Sums of squares for the gap of an AKLT chain with uniaxial anisotropy

On an infinite chain with the spin-1 states |+⟩, |0⟩, |−⟩, Ω has amplitudes ⋯A(s₁)A(s₂)⋯, where
A(+) = [[0,1/2], [0,0]]
A(0) = [[1,0], [0,−1]]
A(−) = [[0,0], [−1,0]]
In H = Σhᵢ, each h projects 2 adjacent sites on the kernel of their density matrix in Ω. Bound the bulk gap Δ.

All bounds are rounded outwards (lower ones down, upper ones up). The percentage width comes from the printed bounds, as does the factor after “at least”, which is rounded down.

The entries of A(s₁)A(s₂) give the 2-site states that occur in Ω:
(1,1): −(1/2)|+−⟩ + |00⟩
(1,2): −(1/2)|+0⟩ + (1/2)|0+⟩
(2,1): |0−⟩ − |−0⟩
(2,2): |00⟩ − (1/2)|−+⟩
They span 4 of 9 dimensions. Products of length 2 span all 2×2 matrices and 3 sites have exactly 4 zero-energy states. So on any longer stretch those differ only by their end indices, and Ω is the infinite chain's only one. The range of h, split into the parts P that it does not mix, is the orthogonal complement, spanned by these orthogonal vectors (squared norms in brackets):
P₁: φ₁ = |++⟩ (1)
P₂: φ₂ = |−−⟩ (1)
P₃: φ₃ = |+0⟩ + |0+⟩ (2)
P₄: φ₄ = 2|+−⟩ + |00⟩ + 2|−+⟩ (9)
P₅: φ₅ = |0−⟩ + |−0⟩ (2)

The transfer map E(X) = ΣA(s)XA(s)ᵀ is [[4,1], [4,4]]/4 on X₁₁,X₂₂ and −1 on X₁₂ (likewise transposed). From (x + 1)²(2x − 1)(2x − 3) = 0 its top eigenvalue is λ = 3/2, with left eigenvector L = diag(2, 1) and right R = diag(1, 2). The next in modulus is −1, so the correlation length is 2.47.

Upper bound. Superpose, with phases zˣ = e^(ikx), the states in which site x has B in place of A, where B(+) = 0, B(0) = e₁₂, B(−) = e₁₁ in matrix units eᵢⱼ. A term of H feels only the copies with B under it, and each φ with N ≠ 0 contributes:
φ | N = ⟨φ|BA + zAB⟩ | tr(N†LNR)/‖φ‖²
φ₂ | −ze₂₁ | 1
φ₄ | ze₁₂ | 4/9
φ₅ | ze₁₁ − ze₂₂ | 2
The sum 31/9, over λ²tr(LR) = 9, is the energy per site: 31/81 at k = π. Copies 0,1,2,3 sites apart overlap by 1, −2/3, 4/9, −8/27, and the Fourier sum of all overlaps is the squared norm per site, 5. So Δ ≤ 31/405. The single mode Σₓe^(ikx)(Oₓ − ⟨O⟩)Ω with O = |0⟩⟨+| and k = π gives 17/135. Optimizing B on 1, 2, 3, 4, 5 sites (8, 24, 72, 216, 648 parameters, 3 s) gives Δ ≤ 0.0763, 0.0757, 0.0756, 0.0755, 0.0755 at k = π.

A short certificate, checked exactly, is M = 0.5{h₁,h₂} + 0.5{h₂,h₃} + {h₁,h₃} + ΣᵢΣ_P aᵢ(P) Pᵢ ≥ 0, where h = ΣP:
P | a₁, a₂, a₃ | 1 − Σa
P₁, P₂ | 0.25, 0.45, 0.27 | 0.03
P₃ | 0.2, 0.5, 0.27 | 0.03
P₄ | 0.2, 0.6, 0.17 | 0.03
P₅ | 0.25, 0.5, 0.22 | 0.03
The anticommutators have total weight 1 at each distance up to 2, as in H², and farther terms commute and have products ≥ 0. So the translates of M add up to at most H² − 0.03H, and Δ ≥ 0.03.

Lower bounds. Let εₘ be the least nonzero level of m consecutive terms with open ends. Terms more than 1 apart commute, so their products are ≥ 0, and ‖h‖ ≤ 1. Squaring the block and adding its translates, as Knabe did, then gives Δ ≥ (mεₘ − 1)/(m − 1), which no length below makes positive. Gosset and Mozgunov's weights j(m + 1 − j) on the terms give (28/27)(ε₆ − 3/28) at m = 6. More flexibly, a semidefinite program makes Σᵢⱼhᵢhⱼ/(m − |i − j|) − γΣhᵢ/m + Y⊗1 − 1⊗Y ≥ 0 on the block, where Y acts on the excited states of m − 1 terms, within each class of strings that they connect. Over all translates Y cancels and only distant products are missing, so H² ≥ γH and Δ ≥ γ.
m | largest matrix | εₘ ≥ | Gosset–Mozgunov | unknowns in Y | γ | seconds
2 | 7 | 1/2 | none | 5 | none | 0.01
3 | 19 | 0.3130 | 0.0180 | 59 | 0.0406 | 0.06
4 | 51 | 0.2266 | 0.0316 | 525 | 0.0583 | 0.3
5 | 141 | 0.1801 | 0.0407 | 4407 | 0.0671 | 18
6 | 393 | 0.1524 | 0.0469 | – | not run | 0.2

What mattered at m = 4. Each version of that inequality is limited by a worst block state (uncertified), whose products at distance 0, 1, … add up to about the best γ, in units of its energy. With Y = 0 it has 14, 36, 36, 14% of its energy on successive terms (averaged over degenerate states), whereas Y forces equal shares.
version | % of its energy in the leading parts of h | products by distance | γ
Y = 0 | P₃: 24.2, P₅: 24.2, P₁: 23.4, P₂: 23.4, the rest: 4.8 | 1.000, −1.032, 0.002, 0.0002 | none
no products beyond distance 1 | P₁: 23, P₂: 23, P₃: 21, P₅: 21, the rest: 12 | 1.0000, −0.9535 | 0.0464
full | P₃: 26, P₅: 26, P₁: 19, P₂: 19, the rest: 10 | 1.0000, −0.9427, 0.0010, 0.0001 | 0.0583
The best trial state puts 17, 17, 28, 10, 28% of its energy in P₁, P₂, P₃, P₄, P₅ (averaged over 2 degenerate ones).

So 0.0671 ≤ Δ ≤ 0.0755, a width of 11% of the upper bound. The level ε₆ exceeds Δ by a factor of at least 2.0. A ring of 9 sites has gap 0.132 (uncertified), but these bounds are for the infinite chain.